Ising model on the Cairo pentagonal lattice, with J₁, J₂, J₃ and J₅

The infinite Cairo pentagonal lattice has sites (0,0), (4,4) of type A and (1,−3), (−3,−1), (3,1), (−1,3) of type B, repeated with periods (8,0) and (0,8), with metric R² = x² + y². Each site has a spin σ = ±1, and H = Σ J σᵢσⱼ, counting each pair once, with couplings labelled by symmetry class.

class | R² | example | pairs per site
1 | 8 | (5,−1) to (3,1), B–B | 1/3
2 | 10 | (0,0) to (3,1), A–B | 4/3
3 | 20 | (3,1) to (−1,3), B–B | 4/3
5 | 32 | (0,0) to (4,4), A–A | 2/3

Bound the ground-state energy per site, E₀, for (J₁, J₂, J₃, J₅) = (4, 2, −1, 1), (5, −2, 1, 1), (4, 1, 2, −3), (5, 1, 1, −3) and (5, −1, −2, −1).

With spatial averages C = ⟨σᵢσⱼ⟩, the energy per site is E = (1/3)J₁C₁ + (4/3)J₂C₂ + (4/3)J₃C₃ + (2/3)J₅C₅. An inequality that holds in every state of a small cluster can be averaged over all the cluster's symmetry images. That makes it a linear constraint on these moments in any configuration, periodic or not. Below, a, b, c, … are the values on a cluster's sites, in order, and brackets give the classes of their pairs. Each step adds a constraint that the last optimum violates, and minimizes E again. The steps were picked from a wider search, with the final certificate known.

For (4, 2, −1, 1), E = (4/3)C₁ + (8/3)C₂ − (4/3)C₃ + (2/3)C₅. Term by term, E ≥ −6 at the moments (C₁, C₂, C₃, C₅) = (−1, −1, 1, −1).
On the triangle a (0,0), b (3,1), c (4,4) [ab, bc in class 2; ac in 5], ⟨(a+b+c)²⟩ = 3 + 4C₂ + 2C₅ ≥ 1, as the sum is odd, so L₁ = 1 + 2C₂ + C₅ ≥ 0. It was −2 at the last optimum; now linear programming gives E ≥ −14/3 at (−1, −1, 1, 1).
On the triangle a (3,1), b (−1,3), c (1,5) [bc in 1; ab, ac in 3], (b+c−a)² ≥ 1 gives L₂ = 1 + C₁ − 2C₃ ≥ 0. It was −2; now E ≥ −10/3 at (−1, −1, 0, 1).
On (0,0), (3,1), (−1,3) [ab, ac in 2; bc in 3], (a+b+c)² ≥ 1 gives L₃ = 1 + 2C₂ + C₃ ≥ 0. It was −1; now E ≥ −8/3 at (−1, −1/2, 0, 0).
The certificate is E + 8/3 = (2/3)L₁ + L₂ + (2/3)L₃ + (1/3)(1 + C₁), in which no term is negative. From above, a search of periodic cells suggests σ = −1 only where 3x + y ≡ 0, 2, 14 mod 16 (12-site cell). Per cell 4 of 4, 12 of 16, 8 of 16 and 4 of 8 pairs are antiparallel, which matches the optimum, so E₀ = −8/3.
Relative to the ordering energy (a uniformly random configuration’s energy minus this one’s), 8/3, the gap went 125%, 75%, 25%, 0, and dropping one constraint reopens it to 25% (L₁), 75% (L₂) or 25% (L₃). In this structure (0,8) and (0,0) and their periodic copies can each change at no cost, and no two share a term, so the residual entropy is at least (1/6) ln 2 per site.

For (5, −2, 1, 1), E = (5/3)C₁ − (8/3)C₂ + (4/3)C₃ + (2/3)C₅. With L₁ to L₃, E ≥ −19/3 at (−1, 1, −1, −1).
On the sites of L₃, (b+c−a)² ≥ 1 gives L₄ = 1 − 2C₂ + C₃ ≥ 0. It was −2; now E ≥ −11/3 at (−1, 1/2, 0, −1).
On the sites of L₁, (a−b+c)² ≥ 1 gives L₅ = 1 − 2C₂ + C₅ ≥ 0. It was −1, but (−1, 0, −1, −1) still reaches −11/3.
On the sites of L₂, (a+b+c)² ≥ 1 gives L₆ = 1 + C₁ + 2C₃ ≥ 0. It was −2; now E ≥ −3 at (−1, 1/2, 0, 0).
The certificate is E + 3 = (2/3)L₄ + (2/3)L₅ + (1/3)L₆ + (4/3)(1 + C₁). Take σ = −1 only at (−3,−1), (0,0), (3,1), (−1,3), (7,3), (4,4), with periods (8,8), (8,−8) (12-site cell). Per cell 4 of 4, 4 of 16, 8 of 16 and 4 of 8 pairs are antiparallel, which matches the optimum, so E₀ = −3.
Relative to the ordering energy, 3, the gap went 111%, 22%, 22%, 0, and dropping one constraint reopens it to 22% (L₄), 22% (L₅) or 22% (L₆). For general couplings the multipliers are (−2J₂ − 2J₅)/3 on L₄, 2J₅/3 on L₅, (J₂ + 2J₃ + J₅)/3 on L₆ and (J₁ − J₂ − 2J₃ − J₅)/3 on (1 + C₁). Varying J₂ alone, the proof holds for −3 ≤ J₂ ≤ −1. Above −1 the structure is beaten by σ = −1 only where x ≡ 0, 1, 5 mod 8 (6-site cell), with moments (−1, 0, 0, −1).

For (4, 1, 2, −3), E = (4/3)C₁ + (4/3)C₂ + (8/3)C₃ − 2C₅. With L₁ to L₆, E ≥ −4 at (−1, −1/2, 0, 1).
On a (4,4), b (0,0), c (−1,3), d (1,5) [cd in 1; bc, da in 2; ab in 5], one of a = b, b ≠ c, c ≠ d, d ≠ a must fail. Their failure rates obey (1 − C₅)/2 + 2(1 + C₂)/2 + (1 + C₁)/2 ≥ 1, or L₇ = 2 + C₁ + 2C₂ − C₅ ≥ 0. It was −1; now E ≥ −34/9 at (−1/3, −1/3, −1/3, 1).
The certificate is E + 34/9 = (4/9)L₃ + (10/9)L₆ + (2/9)L₇ + (16/9)(1 − C₅). Take σ = +1 only where y ≡ 1, 3 mod 6 (18-site cell). Per cell 4 of 6, 16 of 24, 16 of 24 and 0 of 12 pairs are antiparallel, which matches the optimum, so E₀ = −34/9.
Relative to the ordering energy, 34/9, the gap went 5.9%, 0, and dropping one constraint reopens it to 24% (L₃), 59% (L₆) or 5.9% (L₇). As C₂ = −1/3 + (1/3)L₃ − (1/6)L₆ + (1/6)L₇ − (1/6)(1 − C₅), any configuration within ε of E₀ has −1/3 − (3/20)ε ≤ C₂ ≤ −1/3 + (3/4)ε.

For (5, 1, 1, −3), E = (5/3)C₁ + (4/3)C₂ + (4/3)C₃ − 2C₅. With L₁ to L₇, E ≥ −11/3 at (−1, 0, 0, 1).
The certificate is E + 11/3 = (2/3)L₆ + (2/3)L₇ + (1/3)(1 + C₁) + (4/3)(1 − C₅). Take σ = −1 only where y ≡ 1 mod 4 (6-site cell). Per cell 2 of 2, 4 of 8, 4 of 8 and 0 of 4 pairs are antiparallel, which matches the optimum, so E₀ = −11/3.
Relative to the ordering energy, 11/3, dropping one constraint reopens the gap to 36% (L₆) or 18% (L₇). For general couplings the multipliers are 2J₃/3 on L₆, 2J₂/3 on L₇, (J₁ − 2J₂ − 2J₃)/3 on (1 + C₁) and (−2J₂ − 2J₅)/3 on (1 − C₅). Varying J₂ alone, the proof holds for 0 ≤ J₂ ≤ 3/2. Above 3/2 the structure is beaten by σ = +1 only where y ≡ 1, 3 mod 6 (18-site cell), with moments (−1/3, −1/3, −1/3, 1).

For (5, −1, −2, −1), E = (5/3)C₁ − (4/3)C₂ − (8/3)C₃ − (2/3)C₅. With L₁ to L₇, E ≥ −3 at (−1, 1/2, 0, 1).
The certificate is E + 3 = (5/3)L₂ + (2/3)L₄ + (2/3)(1 − C₅). Take σ = +1 everywhere. Per cell 0 of 2, 0 of 8, 0 of 8 and 0 of 4 pairs are antiparallel, and the moments are (1, 1, 1, 1), so E₀ = −3.
Relative to the ordering energy, 3, dropping one constraint reopens the gap to 111% (L₂) or 22% (L₄).

The searches whose results were kept took 0.3 s.